Three spin-½ fermions in a harmonic trap with a barrier, in one dimension

Three spin-½ fermions (ħ = m = 1) move in the continuum on the whole line, in the potential v(x) = 0.125x² + 3 exp(−(x − 0.25)²). They have the softened dipolar repulsion w(r) = 1/(r² + 0.5625)^(3/2). E is the lowest doublet, and E′ the lowest quartet.

Bounds, including those on orbital energies and Onsager's cost, are rounded outwards (lower ones down, upper ones up). Gaps come from the printed numbers.

Cutting the line at ±8 with Neumann conditions can only lower E, and v ≥ 8.000 outside. With one, two or three particles out there, their repulsion dropped and the rest bounded as below, the energy is at least 2.214 + 8.000 = 10.214, 0.967 + 2 × 8.000 = 16.967 or 3 × 8.000 = 24.000. So a lower bound for |x| < 8 holds on the whole line, up to 10.214.

Inside the cuts, orbitals 1 to 7 have energies of at least 0.967, 1.226, 1.928, 2.249, 2.798, 3.182, 3.662. Dropping w gives E ≥ 2 × 0.967 + 1.226 = 3.160.

Onsager: w is positive definite, so the three particles with countercharges 0.5, 0.6 and 0.7 at −2.75, −1.25 and 2.25 have energy ≥ 0, self-terms included. In place of their repulsion, v gains 0.5w(|x + 2.75|) + 0.6w(|x + 1.25|) + 0.7w(|x − 2.25|), at a cost of ½(3 + 0.5² + 0.6² + 0.7²)w(0) + 0.3w(1.5) + 0.42w(3.5) + 0.35w(5) ≤ 4.935. The new levels inside the cuts give E ≥ 2 × 2.060 + 2.120 − 4.935 = 1.305, worse than dropping w.

A preliminary trial state gives E ≤ 4.09. Bazley's inequality w ≥ P[P(w + c)⁻¹P]⁻¹P − c holds for any projection P and shift c > 0. If P keeps the orbital products with energy under the cutoff 4.09 + 3c, all others stay at or above 4.09, and a finite matrix gives the bound. Projected singly, the pairs in the orbitals (1,1,2), even or odd under exchange, would trade means for harmonic means:
pair | number | ⟨w⟩ | 1/⟨1/(w + 0.2)⟩ − 0.2
(1,1) even | 1 | 1.107 | 0.604
(1,2) odd | 1.5 | 0.025 − 0.004 ≈ 0.021 | 0.018
(1,2) even | 0.5 | 0.025 + 0.004 ≈ 0.029 | 0.020
First order is about 3.160 + 1.107 + 1.5 × 0.021 + 0.5 × 0.029 ≈ 4.313. The cutoff 4.69 keeps nine doublets and gives 3.815. The best trial state's main configurations in the first eight orbitals have these uncertified weights.
orbitals | energy | in that matrix's lowest state | in the best trial state
(1,1,2) | 2 × 0.967 + 1.226 = 3.160 | 0.9787 | 0.8652
(2,3,3) | 1.226 + 2 × 1.928 = 5.082 | left out | 0.0448
(1,2,5) | 0.967 + 1.226 + 2.798 = 4.991 | left out | 0.0437
(1,2,3) | 0.967 + 1.226 + 1.928 = 4.121 | 0.0195 | 0.0248
(1,2,4) | 0.967 + 1.226 + 2.249 = 4.442 | 0.0013 | 0.0070
(1,2,7) | 0.967 + 1.226 + 3.662 = 5.855 | left out | 0.0024
(2,5,5) | 1.226 + 2 × 2.798 = 6.822 | left out | 0.0014
all others | – | 0.0005 | 0.0107

Rayleigh–Ritz with walls at ±8 gives upper bounds, and gaps are relative to w's effect, 0.920.
c | cutoff | Neumann states | lower | upper | gap | time
0.2 | 4.69 | 9 | 3.81 | 4.29 | 52% | 30 ms
0.5 | 5.59 | 24 | 3.99 | 4.12 | 14% | 40 ms
1 | 7.09 | 73 | 4.047 | 4.092 | 4.9% | 40 ms
2 | 10.09 | 291 | 4.071 | 4.082 | 1.2% | 90 ms
3 | 13.09 | 748 | 4.0759 | 4.0796 | 0.40% | 0.31 s
So 4.0759 ≤ E ≤ 4.0796. The trial state has ⟨Σw⟩ ≈ 0.674 and largest natural occupations 1.878, 1.000, 0.110, 0.011.

The same method encloses the other state.
state | bound without w (inside the cuts) | main orbitals and weight | lower | upper | minus E
lowest quartet | 4.121 | (1,2,3), 98% | 4.43838 | 4.43892 | [0.35878, 0.36302]

Other repulsions give:
w | E | E′ − E
0.1/(r² + 0.5625)^(3/2) | [3.27524, 3.27546] | [0.88226, 0.88255]
0.25/(r² + 0.5625)^(3/2) | [3.43590, 3.43688] | [0.77175, 0.77309]
0.5/(r² + 0.5625)^(3/2) | [3.6796, 3.6823] | [0.6070, 0.6108]
1.5/(r² + 0.5625)^(3/2) | [4.3591, 4.3665] | [0.2028, 0.2137]